Magnetization steps of spins 1 on a pair of butterflies sharing a wing tip

All 7 sites have spin s = 1. H = Σ J Sᵢ·Sⱼ over 10 bonds:
J = 2 on 1–2, 5–6
J = 1 on 1–3, 1–4, 2–3, 2–4, 4–5, 4–6, 5–7, 6–7
Bound the lowest energy E(S) of each total spin. With M the total Sᶻ, which M are provably the ground state's in H − hM?

Bounds on E(S) are rounded outwards (lower ones down, upper ones up). Gaps, steps and percentages come from the printed numbers.

The polarized state has E(7) = 2×2 + 8×1 = 12. A magnon Σ uᵢS⁻ᵢ lowers this by ε if εuᵢ = Σⱼ J sⱼ(uᵢ − uⱼ). Here Σⱼ J sⱼ is 4 on {1,2,4,5,6} and 2 on {3,7}, which leads to ε(ε − 6)²(ε² − 4ε + 2)(ε² − 8ε + 14) = 0. The largest ε is 6 (2-fold). With each spin split into 2s spins 1/2, magnons are bosons whose hard cores and SᶻSᶻ repulsion (J > 0) only raise the energy, so E(7 − k) ≥ 12 − 6k, and ε is the saturation field. A mode with this ε has u = 1 on {1} and −1 on {2}, and 0 elsewhere. Another lives on {5,6}. No bond joins these sets, so the bound is attained for k ≤ 2, and M jumps by at least 2 at h = 6.

For S = 3, split H − 2M into solvable pieces, whose minima add up to a lower bound. S(A) sums the spins on the sites A. M′ is a piece's own M:
  0.5 S(1,2,3)² − M′ is least at spin 0: 0.5×0 − 1×0 = 0; likewise S(5,6,7)²
  0.5 S(1,2,4)² − M′ is least at spin 0: 0.5×0 − 1×0 = 0; likewise S(4,5,6)²
Bonds in several pieces get their full J: 2×1 = 2 on 1–2 (and bonds equivalent by symmetry). The pieces' fields total 2×1 = 2 on 1, 2, 4, 5, 6; 1 on 3, 7. The field missing on single spins costs at most 2×1×1 = 2. Subtract the squares' s(s+1) terms, 12. The sum is −2 − 12 = −14, so at M = S, E(S) ≥ −14 + 2S.

A moment bound minimizes ⟨H⟩ requiring only ⟨O†O⟩ ≥ 0 for spin polynomials O of a given degree (at degree 3, scalars and vectors on connected sites), and that S² acts as S(S+1) in the moments used. From degree 2 it also uses two facts about a sector's lowest state: ⟨[H, Sᵢ·Sⱼ×Sₖ]⟩ = 0, and ⟨[O, [H, O]]⟩ ≥ 0 for O = Σ c Sᵢ·Sⱼ. At S = 3 the sizes are 7 (<0.1 s), 61 (<0.1 s) and 160 (0.1 s) moments. Certified bounds on E(S), with the pieces retuned for each S:
S | multiplets | magnons ≥ | pieces ≥ | degree 1 ≥ | degree 2 ≥ | degree 3 ≥ | trial ≤
6 | 6 | 6.000 | 6.000 | 0.834 | 5.499 | 5.999 | 6.000
5 | 21 | 0.000 | 0.000 | −3.746 | −0.001 | −0.001 | 0.000
4 | 49 | −6.000 | −4.000 | −7.325 | −4.500 | −4.001 | −3.999
3 | 84 | −12.000 | −8.000 | −9.899 | −8.001 | −8.001 | −7.999
2 | 105 | −18.000 | −10.000 | −11.465 | −9.465 | −9.006 | −8.999
1 | 91 | −24.000 | −12.000 | −12.001 | −9.862 | −9.833 | −9.830
0 | 36 | −30.000 | −12.000 | −11.001 | −9.390 | −9.285 | −9.283

Relative to the spectrum's width, about 12 + 9.83 = 21.83, the worst gaps to the trial energies are 95% for magnons (at S = 0), 12% for pieces (at S = 0), 24% for degree 1 (at S = 6), 2.3% for degree 2 (at S = 4) and 0.032% for degree 3 (at S = 2).

M = S is lowest wherever its trial energy − hS is below the lower bound − hS′ of every other spin S′. That proves these steps below saturation:
  M = 1 between h = 0 and −9.006 + 9.83 = 0.824
  M = 2 between h = −8.999 + 9.833 = 0.834 and −8 + 8.999 = 0.999
  M = 3 between h = −7.999 + 9.006 = 1.007 and −4 + 7.999 = 3.999
  M = 5 between h = 0 + 4 = 4 and 6 + 0 = 6
The widest of these, at 3/7 of the full M, spans 50% of the saturation field. With the upper and lower bounds swapped, the same test shows that S = 0 is never lowest at any h ≥ 0. The table leaves M = 4 undecided.